Thermal magnetization of the spin-½ transverse-field Ising ferromagnet on the honeycomb lattice at T = 5

The infinite honeycomb lattice has sites A and B in each cell (x,y). The bonds are A–B, A–B(−1,0), A–B(0,−1) and their translates, where a bare letter means cell 0. Each site has Pauli matrices X, Y, Z, and H is the sum of −XᵢXⱼ over bonds and −(1/2) Zᵢ over sites. Bound ⟨Z₁⟩, where spin 1 is on A, in any equilibrium state at temperature T = 5 that has all of H's symmetries.

Bounds are rounded outwards (lower ones down, upper ones up), unless marked "about". Gaps come from the printed numbers.

In equilibrium no local operator a can lower the free energy, which gives the energy–entropy balance ⟨a†[H,a]⟩/T ≥ ⟨a†a⟩ ln(⟨a†a⟩/⟨aa†⟩). The right side is convex, and so at least its tangent (1 + t)⟨a†a⟩ − c⟨aa†⟩ whenever c ≥ eᵗ.

Number the nearby sites 2 = B, 3 = B(−1,0), 4 = B(0,−1), 5 = A(1,0), 6 = A(0,1). Then [H, X₁] = −iY₁ and [H, Z₁] = 2iY₁X₂ + 2iY₁X₃ + 2iY₁X₄, and so on. Symmetry, with complex conjugation, reduces the averages needed below to m₁ = ⟨Z₁⟩, m₂ = ⟨X₁X₂⟩, m₃ = ⟨Y₁Y₂⟩, m₄ = ⟨Z₁Z₂⟩, m₅ = ⟨X₂X₃⟩, m₆ = ⟨Z₁X₂X₃⟩ and m₇ = ⟨X₁X₂Z₃⟩. Each inequality is scaled to whole numbers.

For a lower bound:
a = X₂ has ⟨a†a⟩ = 1, ⟨aa†⟩ = 1 and ⟨a†[H,a]⟩ = m₁, and with t = 0, c = 1 gives m₁ ≥ 0.
So m₁ ≥ 0.

For an upper bound:
a = X₂ − X₁ + iY₁Z₂ − iZ₁Y₂ has ⟨a†a⟩ = 4 − 4m₂ + 4m₃ + 4m₄, ⟨aa†⟩ = 4 − 4m₂ − 4m₃ − 4m₄ and ⟨a†[H,a]⟩ = 8m₁ + 16m₂ − 16m₅, and with t = 1/8, c = 17/15 gives 1 + 48m₁ + 95m₂ − 271m₃ − 271m₄ − 96m₅ ≥ 0.
a = X₂ − iY₂ + X₁ − iY₁ has ⟨a†a⟩ = 4 + 4m₁ + 2m₂ + 2m₃, ⟨aa†⟩ = 4 − 4m₁ + 2m₂ + 2m₃ and ⟨a†[H,a]⟩ = 4 + 14m₂ + 2m₃ − 4m₄ − 8m₆, and with t = 1/4, c = 9/7 gives 66 − 710m₁ + 201m₂ + 33m₃ − 56m₄ − 112m₆ ≥ 0.
a = X₂ − iY₂ − iY₁Z₂ + iZ₁Y₂ has ⟨a†a⟩ = 4 − 2m₂ − 2m₃ − 2m₄, ⟨aa†⟩ = 4 − 4m₁ − 2m₂ + 2m₃ + 2m₄ and ⟨a†[H,a]⟩ = 2 + 21m₂ − m₃ − 2m₄ − 16m₅ + 4m₆ − 8m₇, and with t = 1/4, c = 9/7 gives 38 − 360m₁ + 289m₂ + 341m₃ + 327m₄ − 224m₅ + 56m₆ − 112m₇ ≥ 0.
a = X₂ − iY₂ − X₁Z₂ has ⟨a†a⟩ = 3 + 2m₁ + 2m₂, ⟨aa†⟩ = 3 − 2m₁ − 2m₂ and ⟨a†[H,a]⟩ = 6 + 5m₁ + 13m₂ + m₃ + 8m₅ + 4m₆, and with t = 1/2, c = 5/3 gives 51 − 160m₁ − 112m₂ + 6m₃ + 48m₅ + 24m₆ ≥ 0.
a = X₁X₂ − iX₁Y₂ − iY₁X₂ − Y₁Y₂ has ⟨a†a⟩ = 4 + 8m₁ + 4m₄, ⟨aa†⟩ = 4 − 8m₁ + 4m₄ and ⟨a†[H,a]⟩ = 8 + 16m₁ + 20m₂ − 4m₃ + 8m₄ + 16m₇, and with t = 1, c = 11/4 gives 23 − 174m₁ + 20m₂ − 4m₃ + 23m₄ + 16m₇ ≥ 0.
Added with weights 3, 3, 2, 15, 14, these make 1364 − 7542m₁ + 66m₂ + 2m₃ − 5m₄ − 16m₅ + 136m₆ ≥ 0. As no m exceeds 1 in size, m₁ ≤ 1589/7542, about 0.211.

Imposing this for every a on k connected sites, at 12 equally spaced t up to ±0.6875, with stationarity and positive density matrices on k + 1 sites, is a semidefinite program. Gaps are relative to the last interval's midpoint, 0.0995.
k | shapes of k sites | unknown averages | m₁ ≥ | m₁ ≤ | gap | time
1 | 1 | 4 | 0.045 | 0.196 | 152% | 0.09 s
2 | 1 | 12 | 0.070 | 0.138 | 68% | 0.1 s
3 | 1 | 74 | 0.080 | 0.119 | 39% | 1 s

At k = 3, the range is [−0.796, 0.796] without the balance inequalities, [0.080, 0.194] with only the negative t, [0.068, 0.119] with only the positive t, and [0.075, 0.123] with four t up to ±0.5625. Leaving out stationarity gives [0.075, 0.124]. At other temperatures, with the t spaced to suit, it is [0.023, 0.027] at T = 20, [0.045, 0.055] at T = 10, [0.125, 0.255] at T = 5/2 and [0.147, 0.459] at T = 5/4.